Cutting a C₁₄H₁₄ dianion with one hexagon into fragments: lower bounds in the Hubbard model

The neutral parent is C₁₄H₁₄, with the SMILES C=CC(=C)C(C=C)=Cc1ccccc1. Its 14 carbons, numbered in that order, have one π orbital each, and the 14 bonds are 1–2–3–4, 5–6–7, 8–9–…–14, 3–5, 5–8 and 9–14. The Hamiltonian is H = −t Σ hᵢⱼ + U Σ nᵢ↑nᵢ↓, where hᵢⱼ = Σσ (c†ᵢσ cⱼσ + h.c.) hops along a bond. Here t = 1 and U = 8, so energies are in units of t.

We bound E₀, the lowest energy of this finite lattice model with 16 π electrons, using interacting pieces of at most six atoms.

Bounds are rounded outwards (lower ones down, upper ones up). Gaps and percentages come from the printed numbers.

From above, the best determinant found, which breaks spin symmetry with |n↑ − n↓| up to 0.97, gives 10.493 and a matrix-product state of bond dimension 200 gives E₀ ≤ 8.327, with a hopping energy of −10.7. For a lower bound, put xᵢ = nᵢ − 1 and qᵢ = xᵢ²/2. Since Σxᵢ = 2, the on-site terms equal 8Σqᵢ + 8, and any multiple μ(Σxᵢ − 2) can be subtracted. If H is cut into pieces, E₀ is at least the sum of their lowest eigenvalues, each taken over all electron numbers N and spins S (Anderson's bound).

Start with the bonds. Each term is shared equally among those of the 14 pieces that contain it. Here μ = 3.6, which leaves a constant of 15.2. Like pieces share a row.

piece | how many | N, S | energy ≥
−h₁₂ + 8q₁ + 4q₂ − 3.6x₁ − 1.8x₂ | 2 | 3, 1/2 | −0.705
−h₂₃ + 4q₂ + (8/3)q₃ − 1.8x₂ − 1.2x₃ | 6 | 2, 0 | −0.953
−h₃₄ + (8/3)q₃ + 8q₄ − 1.2x₃ − 3.6x₄ | 1 | 2, 0 | −0.775
−h₃₅ + (8/3)(q₃ + q₅) − 1.2(x₃ + x₅) | 1 | 2, 0 | −1.071
−h₁₀,₁₁ + 4(q₁₀ + q₁₁) − 1.8(x₁₀ + x₁₁) | 4 | 2, 0 | −0.829

So E₀ ≥ 15.2 − 2×0.705 − 6×0.953 − 0.775 − 1.071 − 4×0.829 = 2.910. The pieces' ground states disagree: ⟨q₂⟩ is 0.094 in {2, 3} but 0.275 in {1, 2} (the symmetry-averaged trial state has 0.069). Moving a little of a term to the piece where it contributes the higher energy raises the sum.

The next table tunes the shares, then adds a free-electron piece that spans the whole graph (its minimum is −Σ|one-electron levels|), and then lets overlapping pieces trade terms Sᵢ·Sⱼ, xᵢxⱼ and longer hops that cancel in the sum. Each entry has its own tuned μ. A piece that lies inside a larger one is dropped. A linking piece is a bond that those rings miss, with its neighbours if that makes at most six.

pieces | how many | atoms in each | equal | tuned | free piece | trades | gap/hopping energy | seconds
bonds | 14 | 2 | 2.943 | 3.168 | 3.879 | 3.879 | 42% | 2.3
stars (an atom and its neighbours) | 11 | 3–4 | 6.244 | 7.043 | 7.043 | 7.064 | 12% | 6.1
connected triples | 17 | 3 | 5.503 | 6.247 | 6.247 | 6.430 | 18% | 6.6
hexagons with linking pieces | 6 | 5–6 | 6.934 | 7.817 | 7.817 | 7.913 | 3.9% | 27
connected sets of four | 23 | 4 | 6.007 | 7.269 | 7.269 | 7.354 | 9.1% | 22
bonds with all their neighbours | 11 | 4–6 | 6.522 | 7.514 | 7.514 | 7.643 | 6.4% | 18

For the hexagons with linking pieces, the three steps remove 63%, 0% and 7% of the equal shares' gap.

Here is a whole certificate on the hexagons with linking pieces, with the shares from the column “tuned” rounded. Here μ = 2.67, which leaves a constant of 13.34. A piece's slack is its mean in the trial state less its bound.

piece | copies | N, S | energy ≥ | slack
−h₁₂ − 0.89h₂₃ − 0.76h₃₄ − 0.4h₃₅ + 8q₁ + 7.73q₂ + 5.49q₃ + 6.05q₄ + q₅ − 2.67x₁ − 2.62x₂ − 1.87x₃ − 2x₄ − 0.24x₅ | 1 | 5, 1/2 | −1.142 | 0.046
−0.11h₂₃ − 0.24h₃₄ − 0.3h₃₅ − 0.13h₅₆ − 0.16h₅₈ + 0.27q₂ + 1.87q₃ + 1.95q₄ + 1.69q₅ + 0.34q₆ + 0.46q₈ − 0.05(x₂ + x₆) − 0.68x₃ − 0.67x₄ − 0.61x₅ − 0.12x₈ | 1 | 7, 1/2 | −0.390 | 0.056
−0.27h₃₅ − 0.84h₅₆ − 0.39h₅₈ − h₆₇ + 0.6q₃ + 4.12q₅ + 7.6q₆ + 8q₇ + 1.34q₈ − 0.1x₃ − 1.44x₅ − 2.6x₆ − 2.67x₇ − 0.37x₈ | 1 | 6, 0 | −1.014 | 0.120
−0.03(h₃₅ + h₅₆) − 0.06h₅₈ − 0.04h₈₉ + 0.04q₃ + 0.35q₅ + 0.06q₆ + 0.42q₈ + 0.13q₉ − 0.02(x₃ + x₆) − 0.14x₅ − 0.16x₈ − 0.06x₉ | 1 | 6, 0 | −0.091 | 0.019
−0.39h₅₈ − 0.96h₈₉ − 0.34(h₉,₁₀ + h₉,₁₄) + 0.84q₅ + 5.78q₈ + 5.41q₉ + 0.7(q₁₀ + q₁₄) − 0.24x₅ − 2.02x₈ − 1.94x₉ − 0.15(x₁₀ + x₁₄) | 1 | 6, 0 | −0.929 | 0.205
−0.66(h₉,₁₀ + h₉,₁₄) − (h₁₀,₁₁ + h₁₁,₁₂ + h₁₂,₁₃ + h₁₃,₁₄) + 2.46q₉ + 7.3(q₁₀ + q₁₄) + 8(q₁₁ + q₁₂ + q₁₃) − 0.67x₉ − 2.52(x₁₀ + x₁₄) − 2.67(x₁₁ + x₁₂ + x₁₃) | 1 | 7, 1/2 | −1.963 | 0.071

So E₀ ≥ 13.34 − 1.142 − 0.390 − 1.014 − 0.091 − 0.929 − 1.963 = 7.811. The slacks add up to 0.517, which is this certificate's gap up to rounding, and 40% of that lies in the piece on {5, 8, 9, 10, 14}. The best entry in the table of all the cuts gives 7.913 ≤ E₀ ≤ 8.327.